Band minimum with Rashba spin–orbit coupling and a Zeeman term, in a centred rectangular lattice with plane group cm

A spin-½ particle in the infinite plane has H = p² + p₁σy − p₂σx + 0.3 σz + V, where p₁ and p₂ are the components of −i∇ along ∇x and across it (on the side of ∇y), and

V = −4 C₁ − 4 C₂
C₁ = cos x sin y
C₂ = cos 3x cos y

The coordinates are the phases bᵢ·r of the conventional cell's reciprocal basis, so ∇² = ∂x² + 2∂y², with energies in units of ħ²b₁²/2m. Reciprocal vectors G = (h, j) have integer entries with h + j even, and |G|² = h² + 2j². Bound its least energy E₁ over all Bloch vectors. Γ is the point k = 0.

Bounds are rounded outwards (lower ones down, upper ones up), and squared distances are rounded up. Percentages come from the printed numbers.

Term by term V ≥ −(4×1 + 4×1) = −8, and subdividing the cell proves V ≥ v = −5.66. First bound E₀, the least energy of p² + V, whose eigenfunction is positive and so fully symmetric.

function | t = p² | mean square
f₁ = 1 | 0 | 1
f₂ = cos x sin y | 3 | 1/4
f₃ = cos 2x | 4 | 1/2
f₄ = cos 2y | 8 | 1/2
f₅ = cos 3x cos y | 11 | 1/4
f₆ = cos 2x cos 2y | 12 | 1/4
f₇ = cos 2x sin 2y | 12 | 1/4
f₈ = cos 4x sin 2y | 24 | 1/4

C₁f₁ = f₂
C₂f₁ = f₅
Vf₁ = −4 f₂ − 4 f₅
C₁f₂ = (1/4) f₁ + (1/4) f₃ − (1/4) f₄ − (1/4) f₆
C₂f₂ = (1/4) f₇ + (1/4) f₈
Vf₂ = −f₁ − f₃ + f₄ + f₆ − f₇ − f₈

Orthogonal to f₁ and f₂, p² + V ≥ t + v ≥ 3 − 5.66 = −2.66. So E = −2.661 is a lower bound if the Schur complement of p² + V − E on f₁ and f₂ is nonnegative. Each other function lowers that by at most the product of its couplings over t + v − E, which leaves [[a, b], [b, c]], with
a = 2.661 − 4/8.001 ≥ 2.161
c = 1.41525 − 0.5/1.001 − 0.5/5.001 − 0.5/9.001 − 0.25/21.001 ≥ 0.7483
b = −1
As a > 0 and ac ≥ b², E₀ ≥ −2.661. From above, f₁ + u f₂ has energy (−2 u + 0.75 u²)/(1 + 0.25 u²), and u = 1 gives E₀ ≤ −1.000. More functions give −1.4308 ≤ E₀ ≤ −1.4307.

Without V the least energy is min [p² − √(p² + 0.09)] = −0.34, so E₁ ≥ −6.000. Multiplying the minimizing spinor plane wave by that eigenfunction gives E₁ ≤ E₀ − 0.34 ≤ −1.770. Completing squares, H = (p₁ + 0.5σy)² + (p₂ − 0.5σx)² − 0.5 + 0.3σz + V. A gauge field, even a matrix one, can't bring the kinetic energy below that of the spinor's modulus, so this diamagnetic inequality gives E₁ ≥ E₀ − 0.5 − 0.3 ≥ −2.231. Or give a share s of p² to the spin terms and the rest to V, and add the two parts' least energies. These rows include the best of s = 0.1, 0.2, …, 0.9:

s | spin part ≥ | lattice part ≥ | E₁ ≥
0.2 | −1.268 | −1.676 | −2.944
0.4 | −0.661 | −2.007 | −2.668
0.6 | −0.471 | −2.478 | −2.949

V's symmetries, with the spin turned to match and time reversed for each reflection, leave 1/2 of the zone, a polygon with corners (1, 0), (−1, 0), (1, 1/4), (0, 3/4) and (−1, 1/4). Keep 230 spinor waves, and use H ≥ p² − |p| − 5.96 on the rest, with |p| ≥ |G| − max |k|, in a Schur complement at energy 1.2, to get a lower matrix. Cut the domain into cells, and let μ be the lower matrix's least eigenvalue at k, which is at most the lowest band there. For any point c, μ − |k − c|² is concave in k, so its least value at the corners bounds the whole cell. With rounded entries, eight triangles give E₁ ≥ −2.356:

corners | μ there | c | squared distance to c | least difference
(0, 0), (−1, 0), (0, 1/8) | −1.980, −1.957, −1.981 | (−0.49, 0.06) | 0.248, 0.268, 0.249 | −2.230
(0, 1/8), (−1, 0), (−1, 1/4) | −1.981, −1.957, −1.966 | (−0.51, 0.13) | 0.261, 0.274, 0.269 | −2.242
(0, 1/8), (0, 3/4), (−1, 1/4) | −1.981, −1.966, −1.966 | (−0.43, 0.43) | 0.371, 0.390, 0.390 | −2.356
(1/2, 3/8), (0, 3/4), (0, 1/8) | −1.979, −1.966, −1.981 | (0.07, 0.43) | 0.191, 0.210, 0.191 | −2.176
(1/2, 3/8), (1, 1/4), (0, 3/4) | −1.979, −1.966, −1.966 | (0.5, 0.5) | 0.032, 0.375, 0.375 | −2.341
(1, 0), (0, 0), (0, 1/8) | −1.957, −1.980, −1.981 | (0.49, 0.06) | 0.268, 0.248, 0.249 | −2.230
(1, 0), (1/2, 3/8), (0, 1/8) | −1.957, −1.979, −1.981 | (0.49, 0.06) | 0.268, 0.199, 0.249 | −2.230
(1, 0), (1, 1/4), (1/2, 3/8) | −1.957, −1.966, −1.979 | (0.74, 0.2) | 0.148, 0.073, 0.119 | −2.105

Ritz's value at about (0.418, 0), found by the bisection below, gives E₁ ≤ −1.991664. The slack is the distance to the best upper bound, as a share of E₀ − E₁ ≈ 0.561. Now bisect the worst cell repeatedly, each half keeping its parent's bound if that is better. Here the corner values and distances aren't rounded.

method | E₁ ≥ | slack | time
diamagnetic | −2.231 | 43% | –
sharing, s = 0.4 | −2.668 | 121% | –
three triangles | −2.993 | 178% | 0.1 s
eight triangles | −2.355 | 65% | 0.6 s
30 triangles | −2.063 | 13% | 2.2 s
120 triangles | −2.0002 | 1.5% | 9.7 s
500 triangles | −1.991666 | 0.00036% | 43 s

So −1.991666 ≤ E₁ ≤ −1.991664. At Γ the band is at least −1.980, so the minimum isn't there. The spin terms gain between 1.64 and 1.65 times what they do without V. At other couplings:

spin–orbit terms times | E₀ − E₁ | without V | a near-best k
0.5 | [0.357, 0.358] | 0.300 | (0.01, 6×10⁻⁵)
1 | [0.560, 0.561] | 0.340 | (0.42, 0)
1.5 | [1.037, 1.038] | 0.603 | (0.91, 0)